Bazley's bounds for two electrons on a 3-sphere

Two electrons on the surface of a 3-sphere in ℝ⁴ have H = −½(∇₁² + ∇₂²) + V, with V = 3/r along the chord r, for unit radius. For a radius of 3 bohr the energy is E/9 hartree. E is the lowest level of symmetry ³Pᵉ, whose states are functions of r times x₁y₂ − x₂y₁.

Bounds are rounded outwards (lower ones down, upper ones up); a tiny safety margin can shift even round values. Gaps and other percentages come from the printed numbers.

Write the state as f(r) times the free state with orbital momenta 1 and 1. On f, H = 3 + K + V, and means ⟨…⟩ have the weight r⁴(4 − r²)^(3/2) on [0, 2]. Here Krᵏ = ¼k(k + 8) rᵏ − k(k + 3) rᵏ⁻², so Kr² = −10 + 5r² and Kr⁴ = −28r² + 12r⁴. ⟨Krᵏ⟩ = 0 and ⟨r⟩ = μ = (4096/945)/π ≈ 1.379680 give ⟨r⁻¹⟩ = (9/16)μ, ⟨r²⟩ = 2, ⟨r³⟩ = (24/11)μ, ⟨r⁴⟩ = 14/3, ⟨r⁵⟩ = (768/143)μ, ⟨r⁶⟩ = 12, ⟨r⁷⟩ = (2048/143)μ, ⟨r⁸⟩ = 33 and ⟨r⁹⟩ = (98304/2431)μ.

K has eigenfunctions f₀ = 1, f₁ = 1 − (1/2)r² and f₂ = 1 − (6/5)r² + (3/10)r⁴, at 0, 5 and 12, and ⟨f₁²⟩ = ⟨1 − r² + (1/4)r⁴⟩ = 1 − 2 + 7/6 = 1/6 and ⟨f₂²⟩ = ⟨1 − (12/5)r² + (51/25)r⁴ − (18/25)r⁶ + (9/100)r⁸⟩ = 1 − 24/5 + 238/25 − 216/25 + 297/100 = 1/20. If P projects on the first n, Schwarz's inequality gives Bazley's V ≥ P(PV⁻¹P)⁻¹P. K plus this smaller operator is an n × n matrix with all other levels untouched, so its levels are lower bounds. V⁻¹ = r/3 needs
⟨f₀|r|f₀⟩ = ⟨r⟩ = μ
⟨f₀|r|f₁⟩ = ⟨r − (1/2)r³⟩ = μ − (12/11)μ = −(1/11)μ
⟨f₁|r|f₁⟩ = ⟨r − r³ + (1/4)r⁵⟩ = μ − (24/11)μ + (192/143)μ = (23/143)μ
⟨f₀|r|f₂⟩ = ⟨r − (6/5)r³ + (3/10)r⁵⟩ = μ − (144/55)μ + (1152/715)μ = −(1/143)μ
⟨f₁|r|f₂⟩ = ⟨r − (17/10)r³ + (9/10)r⁵ − (3/20)r⁷⟩ = μ − (204/55)μ + (3456/715)μ − (1536/715)μ = −(17/715)μ
⟨f₂|r|f₂⟩ = ⟨r − (12/5)r³ + (51/25)r⁵ − (18/25)r⁷ + (9/100)r⁹⟩ = μ − (288/55)μ + (39168/3575)μ − (36864/3575)μ + (221184/60775)μ = (2887/60775)μ.
Normalized, V⁻¹ ≈ [[0.4599, −0.1024, −0.01438], [−0.1024, 0.4438, −0.1198], [−0.01438, −0.1198, 0.4369]], which is inverted before rounding.
n = 1 gives the level 3/(μ) ≈ 2.174 < 5, so E − 3 ≥ 2.174.
For n = 2, inverting and adding K gives [[2.292, 0.529], [0.529, 7.375]], with lowest eigenvalue 4.8335 − √(2.5415² + 0.529²) ≈ 2.238 < 12, so E − 3 ≥ 2.237.
For n = 3, inverting and adding K gives [[2.3154, 0.5992, 0.2405], [0.5992, 7.5883, 0.7293], [0.2405, 0.7293, 14.4966]], with lowest eigenvalue 2.246 < 21, so E − 3 ≥ 2.246.

From above, ⟨1/r − (1/2)r⟩ = (9/16)μ − (1/2)μ = (1/16)μ and ⟨1/r − r + (1/4)r³⟩ = (9/16)μ − μ + (6/11)μ = (19/176)μ give the Ritz matrix [[2.328, 0.634], [0.634, 7.681]], with lowest eigenvalue 5.0045 − √(2.6765² + 0.634²) ≈ 2.254. Here are the bounds on E − 3, with gaps relative to V's shift of this level, about 2.25.
n | lower | upper | gap
1 | 2.174 | 2.329 | 6.9%
2 | 2.237 | 2.255 | 0.80%
4 | 2.2483 | 2.2503 | 0.089%
8 | 2.24982 | 2.25002 | 0.0089%
16 | 2.249985 | 2.250001 | 0.00071%
32 | 2.2499989 | 2.2500001 | 5.3×10⁻⁵%
The last step divides the gap by 0.00071/(5.3×10⁻⁵) ≈ 13 ≈ 2^3.7, and 92% of the rest is the lower bound's, measured from the middle of the final enclosure. Even functions miss the cusp f′(0)/f(0) = 3/4. Inner projections and Rayleigh–Ritz on 3 powers of r, odd ones included (8 ms), give 2.24999999999 ≤ E − 3 ≤ 2.25000000001. Altogether 5.24999999999 ≤ E ≤ 5.25000000001.